Partition function of an Ising spin glass on a preferential-attachment graph

Spins σ = ±1 on sites a to h have H = −ΣJσσ′ over 12 bonds.
J = 1: af, bc, ce
J = −1: bf, cg, dh, eh
J = 3: bd, cd, dg
J = −3: ac, ae
Bound ln Z at kT = 4.

Bounds are rounded outwards (lower ones down, upper ones up), and the gaps between them come from the printed numbers.

As a trial state, keep only the tree ac, ae, bd, bf, cd, dg, eh. Correlations multiply along it, with t₁ = tanh(1/4) = 0.2449 and t₃ = tanh(3/4) = 0.6351, so the other bonds' J⟨σσ⟩ are: af via cdb, t₁t₃³; bc via d, t₃²; ce via a, t₃²; cg via d, −t₃²; dh via cae, t₁t₃³. Gibbs–Bogoliubov adds (t₃² + 2t₁t₃³)/T to 8 ln 2 + 5 ln cosh(3/4) + 2 ln cosh(1/4), so ln Z ≥ 7.030. Retuning the tree's correlations gives 7.086, with ac moving most, to −0.77.

If a random tree contains each bond with probability ρ, then H is the mean of tree models with couplings J/ρ, and convexity bounds ln Z from above. With the two trees
ac, bd, bf, cd, ce, dg, dh
ac, ae, af, bc, cg, dg, eh
equally likely, ln Z ≤ 8 ln 2 + 2 ln cosh(3/4) + (3/2) ln cosh(3/2) + (7/2) ln cosh(1/2) ≤ 7.766. Weighting all spanning trees by Π|J| makes ρ = |J| times the effective resistance: it runs from about 0.32 on bc to about 0.79 on dg. The unrounded values give 7.706.

Any n sites can hold Σρ ≤ n − 1, and within that limit the best ρ evens out |J|/ρ. Taking the densest part each time, and then contracting it, gives the bonds among b, c, d, g, with Σ|J| = 11 for three tree bonds; then ac, ae, ce, with Σ|J| = 7 for two tree bonds; then af, bf, dh, eh, with Σ|J| = 4 for two tree bonds. So ln Z ≤ 8 ln 2 + 3 ln cosh(11/12) + 2 ln cosh(7/8) + 2 ln cosh(1/2) ≤ 7.586, whatever the signs.

Splitting Z by the relative signs of some spins merges them into one, which feels the sum of their fields. Each line bounds one branch's ln Z with its own best ρ, after any constant ΣJσσ′/T among the merged spins.
b = g: field 6d − f; 7 ln 2 + ln cosh(3/2) + 2 ln cosh(7/8) + ln cosh(3/4) + 2 ln cosh(1/2) ≤ 6.8902
b = −g: field 2c − f; 7 ln 2 + 2 ln cosh(7/8) + ln cosh(3/4) + 3 ln cosh(1/2) ≤ 6.1548
b = g = d: field 3c − f − h; 3/2 + 6 ln 2 + 2 ln cosh(7/8) + ln cosh(3/4) + 2 ln cosh(1/2) ≤ 6.8416
b = g = −d: field −3c − f + h; −3/2 + 6 ln 2 + 2 ln cosh(7/8) + ln cosh(3/4) + 2 ln cosh(1/2) ≤ 3.8416
b = −g = d: field 5c − f − h; 6 ln 2 + ln cosh(5/4) + 2 ln cosh(7/8) + 2 ln cosh(1/2) ≤ 5.7191
b = −g = −d: field −c − f + h; 6 ln 2 + 2 ln cosh(7/8) + 3 ln cosh(5/12) ≤ 5.0963
b = g = d = a: field −3e − h; 3/2 + 5 ln 2 + ln cosh(3/4) + ln cosh(1/2) + ln cosh(1/4) ≤ 5.3751
b = g = d = −a: field 6c + 3e − 2f − h; 3/2 + 5 ln 2 + ln cosh(3/2) + ln cosh(1) + 2 ln cosh(1/2) ≤ 6.4952
b = g = −d = a: field −6c − 3e + h; −3/2 + 5 ln 2 + ln cosh(3/2) + ln cosh(1) + ln cosh(1/2) ≤ 3.3751
b = g = −d = −a: field 3e − 2f + h; −3/2 + 5 ln 2 + ln cosh(3/4) + 2 ln cosh(1/2) + ln cosh(1/4) ≤ 2.4952
b = −g = d = a: field 2c − 3e − h; 5 ln 2 + 2 ln cosh(3/4) + ln cosh(1/2) ≤ 4.1024
b = −g = d = −a: field 8c + 3e − 2f − h; 5 ln 2 + ln cosh(2) + ln cosh(1) + 2 ln cosh(1/2) ≤ 5.4648
b = −g = −d = a: field −4c − 3e + h; 5 ln 2 + 2 ln cosh(1) + ln cosh(1/2) ≤ 4.4535
b = −g = −d = −a: field 2c + 3e − 2f + h; 5 ln 2 + 2 ln cosh(3/4) + 2 ln cosh(1/2) ≤ 4.2225
The table sums Z over these branches and those of further splits, giving each its own retuned tree for the lower bound. The spins are picked greedily for the upper bound, in an untimed search. Gaps are relative to ln Z − 8 ln 2, which by enumeration is 1.624.
spins merged | ln Z ≥ | ln Z ≤ | gap | time
bg | 7.110 | 7.282 | 11% | 0.06 s
bgd | 7.114 | 7.280 | 10% | 0.1 s
bgda | 7.153 | 7.223 | 4.3% | 0.2 s
bgdae | 7.169 | 7.170 | 0.062% | 0.02 s

Of three rings of 3 bonds, cdg is frustrated; of three rings of 4 bonds, bcgd is frustrated. Enumeration gives the levels −20 (×2), −16 (×6), −12 (×6), −10 (×16), … and ln Z = 7.169. Bethe's choice ρ = 1 gives 7.053, which the bounds already show to be too low. At other temperatures, without branching, ln Z is bounded as follows.
T | tree ≥ | exact | reweighted ≤
16 | 5.63 | 5.65 | 5.69
8 | 5.92 | 5.96 | 6.10
2 | 11.10 | 11.13 | 12.09
1 | 20.74 | 20.75 | 22.74